Certifying the spin gap of a C₁₂H₁₂ non-Kekulé diradical with one hexagon in the Pariser–Parr–Pople model

The molecule is C₁₂H₁₂, with the SMILES [CH2]C(=C)c1ccc(C([CH2])=C)cc1. Its 12 carbons, numbered in that order, have one π orbital each, and the 12 bonds are 1–2–3, 4–5–6–7–8–9, 11–12, 2–4, 4–12, 7–11 and 8–10. The Hamiltonian is H = −t Σ hᵢⱼ + U Σ nᵢ↑nᵢ↓ + Σ Vᵢⱼ(nᵢ − 1)(nⱼ − 1), where hᵢⱼ = Σσ (c†ᵢσ cⱼσ + h.c.) hops along a bond. Here t = 2.4 eV and U = 11.26 eV. The geometry is idealized as flat, with bonds of 1.4 Å, regular rings, radial bonds from the rings and 120° angles in the chains; 1–2–4–5 and 6–7–8–10 are trans. The last sum has each pair of atoms once. At r Å apart, Vᵢⱼ is Ohno's form U/√(1 + (Ur/14.4)²) rounded to 0.01 eV, which at the shortest distances gives 7.59 eV at 1.40 Å, 5.25 eV at 2.425 Å and 4.68 eV at 2.80 Å.

For 12 π electrons in this finite lattice model, E(S) is the lowest energy with total spin S. Which spin lies lowest, and by how much?

Bounds are rounded outwards (lower ones down, upper ones up). Gaps and ratios come from the rounded numbers.

The Hückel levels are ±5.468, ±4.539, ±3.162, ±2.400, ±1.691 and 0 (twice) eV, so 12 free electrons leave an open shell, with two in the two orbitals at 0 eV. That level is spanned by |1⟩ − |3⟩ and |9⟩ − |10⟩, which share no atom. Atoms 1, 3, 4, 6, 8 and 11 form one sublattice, against six in the other, so Ovchinnikov's rule suggests S = 0. The table has the first four of the seven possible spins.

S | multiplets | free electrons | E(S) ≤ (Lanczos vector)
0 | 226,512 | −34.52 | −24.9371
1 | 382,239 | −34.52 | −24.9248
2 | 196,625 | −31.14 | −22.2374
3 | 44,044 | −26.34 | −18.4002

The trial states suggest Δ = E(1) − E(0) ≈ 0.0123 eV, but a positive lower bound on Δ needs a lower bound on E(1) above −24.9371 eV. We minimize ⟨H⟩ over moments for which ⟨A†B⟩ is a positive semidefinite matrix, and verify the dual solution in interval arithmetic. The sector enters as ⟨A†Z⟩ = 0 for Z = Σnᵢ − 12 and the total Sᶻ − S and S⁺, which annihilate a multiplet's top state. Moments are averaged over particle–hole conjugation and the four permutations of the atoms that preserve H. Rung 0 draws A and B from 1, cᵢσ, nᵢ, nᵢ↑nᵢ↓, cᵢ↑cᵢ↓ and the spins Sᵢ, and each later rung adds a family, all together with adjoints, spin-rotated images and i ↔ j.

rung | added | moments | seconds | E(0) ≥ | E(1) ≥ | Δ ≥ | Δ ≤
0 | – | 105 and 176 | 0.3 | −34.5202 | −34.5202 | −9.5831 | 9.5954
1 | nᵢ↓cᵢ↑ on the 12 atoms | 134 and 234 | 0.3 | −29.9828 | −29.4984 | −4.5613 | 5.0580
2 | c†c and cc on all 66 pairs (the D, Q and G conditions) | 904 and 2285 | 36 | −25.3084 | −25.1868 | −0.2497 | 0.3836
3 | Sᶻᵢcⱼ↑ + S⁻ᵢcⱼ↓ on the 12 bonds | 974 and 2417 | 34 | −25.2651 | −25.1827 | −0.2456 | 0.3403
4 | nᵢcⱼ↑ on the 12 bonds | 1095 and 2659 | 34 | −25.2403 | −25.1694 | −0.2323 | 0.3155
5 | c†ⱼ↓cᵢ↑cᵢ↓ on the 12 bonds | 1267 and 3003 | 40 | −25.2255 | −25.1568 | −0.2197 | 0.3007
6 | Sᶻᵢcₖ↑ + S⁻ᵢcₖ↓ on the 16 pairs i, k two bonds apart | 1574 and 3648 | 56 | −25.1838 | −25.1262 | −0.1891 | 0.2590

No rung proves Δ > 0: the last leaves 0.2014 eV between the bounds on E(1), which is 16 times the expected gap. The differences of each rung's two lower bounds, 0.4844, 0.1216, 0.0824, 0.0709, 0.0687 and 0.0576 eV from rung 1 on, are only estimates. At rung 1, a rotation-invariant mixture with only ⟨S²⟩ ≥ 2 has 134 moments and gives E(1) ≥ −29.9828 eV, a loss of 0.4844 eV. Keeping Sᶻ = 1 but dropping the condition on S⁺ gives −29.4984 eV, with no loss at these digits.

Some uncertified moments at rung 6, beside the symmetry-averaged trial states', are:

moment | S = 0, optimum | S = 0, trial | S = 1, optimum | S = 1, trial
⟨Sᶻ₁⟩ | 0.000 | 0.000 | 0.285 | 0.288
⟨Sᶻ₂⟩ | 0.000 | 0.000 | −0.065 | −0.068
⟨Sᶻ₄⟩ | 0.000 | 0.000 | 0.006 | 0.004
⟨Sᶻ₅⟩ | 0.000 | 0.000 | −0.006 | −0.006
⟨h₁₂⟩ | 1.242 | 1.252 | 1.244 | 1.255
⟨h₂₄⟩ | 0.644 | 0.610 | 0.628 | 0.600
⟨h₄₅⟩ | 1.190 | 1.210 | 1.197 | 1.214
⟨h₅₆⟩ | 1.307 | 1.311 | 1.302 | 1.307
electrons per orbital at −2.400 | 1.933 | 1.941 | 1.933 | 1.941
electrons per orbital at −1.691 | 1.876 | 1.892 | 1.884 | 1.899
electrons per orbital at 0.000 | 1.000 | 1.000 | 1.000 | 1.000
electrons per orbital at 1.691 | 0.124 | 0.108 | 0.116 | 0.101

For the plain Hubbard model on the same graph, in units of t, the first rungs give these lower bounds on Δ.

model | E(0) ≤ | E(1) ≤ | difference | rung 1 | rung 2 | rung 3
Hubbard, U = 1t | −11.849 | −11.846 | 0.003 | −0.118 | −0.026 | −0.018
Hubbard, U = 2t | −9.738 | −9.732 | 0.006 | −0.404 | −0.112 | −0.081
Hubbard, U = 4t | −6.698 | −6.686 | 0.012 | −0.899 | −0.371 | −0.242